Klein–Gordon levels of a spinless particle in an inverse square root, from both sides

In the continuum in three dimensions (ħ = c = 1, unit mass), (E − V)²ψ = (1 − ∇²)ψ with V = −0.8/√r. Bound the lowest positive E for ℓ = 0, ℓ = 1 and ℓ = 2. Errors are relative to the binding energy 1 − E.

Bounds are rounded outwards (lower ones down, upper ones up). Errors come from the printed numbers.

In each sector, and for any φ(r), completing a square gives 1 − ∇² ≥ M = 1 + φ′ + (2ℓ + 2)φ/r − φ². A solution needs (E − V)² ≥ M somewhere, and V ≤ 0, so E ≥ inf L with L = V + √M. From above, a trial energy E < 1 is at or above the level once ⟨(E − V)²⟩ ≥ 1 + ⟨p²⟩ in some state, so any reduced radial function u gives E ≤ ⟨V⟩ + √(1 + ⟨p²⟩ − ⟨V²⟩ + ⟨V⟩²). From a simple start, and with coefficients from convex optimization, each step adds the term that does best and can be rounded and proved in interval arithmetic, with near ties going to the shorter formula. A few of the others, picked by rank, are compared with it, using unrounded and uncertified optima. The tables give L at a few radii, the lower bound's error, and the time to round and prove it. Errors are measured from the middle of a validated node count's interval.

Take ℓ = 0.
1. With φ = 0.6, M = 1.2/r + 0.64 and L ≥ 0.546, tightest at r ≈ 1.6.
2. Adding r/(2 + r) removes 93% of the error. That gain would be 95% as large with e^(−0.5r) and 42% with e^(−0.1r). With φ = 0.464 + 0.261r/(2 + r), M = 0.928/r + 0.784704 + 0.783/(2 + r) − 0.242208r/(2 + r) − 0.261r/(2 + r)² − 0.068121r²/(2 + r)² and L ≥ 0.5624, tightest at r ≈ 0.93 and 3.6.
3. Adding r/√(0.25 + r²) removes 75% of the error. That gain would be 90% as large with r/(0.2 + r) and 12% with r e^(−10r). With φ = 0.414 + 0.253r/(2 + r) + 0.0523r/√(0.25 + r²), φ′ + 2φ/r = 0.828/r + 0.506(3 + r)/(2 + r)² + 0.1046(3 + 8r²)/(1 + 4r²)^(3/2) and L ≥ 0.56332, tightest at r ≈ 0.32, 0.96 and 2.6.
4. Adding r/(0.04 + r²) removes 37% of the error. That gain would be 95% as large with e^(−0.1r) and 51% with r/√(25 + r²). With φ = 0.37 + 0.266r/(2 + r) + 0.0862r/√(0.25 + r²) + 0.0093r/(0.04 + r²), φ′ + 2φ/r = 0.74/r + 0.532(3 + r)/(2 + r)² + 0.1724(3 + 8r²)/(1 + 4r²)^(3/2) + 0.2325(3 + 25r²)/(1 + 25r²)² and L ≥ 0.56343, tightest at r ≈ 1.0 and 2.9.
A node count gives 0.563620 < E < 0.563621.
step | L(0.3) | L(0.98) | L(2) | L(3.6) | L(6) | error | time
1 | 0.693 | 0.557 | 0.548 | 0.565 | 0.590 | 4.0% | 10 ms
2 | 0.5817 | 0.5625 | 0.5629 | 0.5625 | 0.5638 | 0.28% | 70 ms
3 | 0.56336 | 0.56332 | 0.56338 | 0.56355 | 0.56583 | 0.069% | 0.2 s
4 | 0.56353 | 0.56345 | 0.56353 | 0.56352 | 0.56534 | 0.044% | 0.3 s
u = r e^(−0.6r) has ⟨p²⟩ = 9/25 = 0.36, ⟨V⟩ = −3√30 √π/50 ≈ −0.582488 and ⟨V²⟩ = 0.384, so the root is about 1.146862 and E ≤ 0.56438 (0.17%). u = r^1.06 e^(−0.63r) has ⟨p²⟩ ≈ 0.354375, ⟨V⟩ ≈ −0.581733 and ⟨V²⟩ ≈ 0.380377, so the root is about 1.145605 and E ≤ 0.56388 (0.059%). The Schrödinger level, near 0.5901 with its rest mass, is too high by about 6.1%.

Take ℓ = 1.
1. With φ = 0.46, M = 1.84/r + 0.7884 and L ≥ 0.717, tightest at r ≈ 4.4.
2. Adding 1/(5 + r) removes 96% of the error. That gain would be 97% as large with e^(−0.2r). With φ = 0.594 − 1.371/(5 + r), M = 2.376/r + 0.647164 − 5.484/(r(5 + r)) + 1.628748/(5 + r) − 0.508641/(5 + r)² and L ≥ 0.72397, tightest at r ≈ 3.1 and 8.7.
3. Adding r/(0.25 + r²) removes 71% of the error. That gain would be 98% as large with 1/(0.5 + r). With φ = 0.585 − 35/(29(5 + r)) − 0.0443r/(0.25 + r²), M = 2.34/r + 0.657775 − 140/(29r(5 + r)) + 819/(580(5 + r)) − 0.2215/(0.25 + r²) + 0.051831r/(0.25 + r²) − 210/(841(5 + r)²) − 3101r/(29000(5 + r)(0.25 + r²)) + 0.08663751r²/(0.25 + r²)² and L ≥ 0.724195, tightest at r ≈ 2.2 and 6.1.
A node count gives 0.7242879 < E < 0.7242880.
step | L(1) | L(3) | L(4.9) | L(7.5) | L(10) | error | time
1 | 0.8212 | 0.7221 | 0.7174 | 0.7246 | 0.7331 | 2.6% | 10 ms
2 | 0.7383 | 0.72400 | 0.72411 | 0.72401 | 0.72402 | 0.12% | 70 ms
3 | 0.72546 | 0.724237 | 0.724224 | 0.724247 | 0.724633 | 0.034% | 0.1 s
u = r² e^(−0.45r) has ⟨p²⟩ = 81/400 = 0.2025, ⟨V⟩ = −21√10 √π/320 ≈ −0.367828 and ⟨V²⟩ = 0.144, so the root is about 1.092610 and E ≤ 0.72479 (0.18%). u = r^2.24 e^(−0.508r) has ⟨p²⟩ ≈ 0.2065783, ⟨V⟩ ≈ −0.3705144 and ⟨V²⟩ ≈ 0.1451429, so the root is about 1.0948590 and E ≤ 0.724345 (0.021%).

Take ℓ = 2.
1. With φ = 0.4, M = 2.4/r + 0.84 and L ≥ 0.7848, tightest at r ≈ 7.9.
2. Adding r/(5 + r) removes 96% of the error. That gain would be 98% as large with r/√(100 + r²). With φ = 0.222 + 0.272r/(5 + r), M = 1.332/r + 0.950716 + 1.904/(5 + r) − 0.120768r/(5 + r) − 0.272r/(5 + r)² − 0.073984r²/(5 + r)² and L ≥ 0.7888, tightest at r ≈ 9.0.
3. Adding r e^(−0.1r) removes 91% of the error. That gain would be 98% as large with e^(−0.2r). With φ = 0.2239 + 0.2942r/(5 + r) − 0.004218r e^(−0.1r), φ′ + 6φ/r = 1.3434/r + 0.2942(35 + 6r)/(5 + r)² + 0.0004218(r − 70)e^(−0.1r) and L ≥ 0.788944, tightest at r ≈ 4.3 and 9.0.
A node count gives 0.7889585 < E < 0.7889586.
step | L(3) | L(5.5) | L(8.3) | L(12) | L(20) | error | time
1 | 0.8187 | 0.7886 | 0.7849 | 0.7889 | 0.8009 | 2.0% | 10 ms
2 | 0.78883 | 0.78897 | 0.78881 | 0.78902 | 0.79107 | 0.075% | 80 ms
3 | 0.789108 | 0.788953 | 0.788945 | 0.788952 | 0.788954 | 0.0069% | 0.2 s
u = r³ e^(−0.39r) has ⟨p²⟩ = 0.1521, ⟨V⟩ = −231√78 √π/12800 ≈ −0.282504 and ⟨V²⟩ = 52/625 = 0.0832, so the root is about 1.071778 and E ≤ 0.78928 (0.15%). u = r^3.44 e^(−0.449r) has ⟨p²⟩ ≈ 0.1538878, ⟨V⟩ ≈ −0.2838248 and ⟨V²⟩ ≈ 0.0835349, so the root is about 1.0728045 and E ≤ 0.788980 (0.010%).

Without the node counts, the best bounds above put the steps from one of these levels to the next between 0.16031 and 0.16092, and between 0.06459 and 0.06479.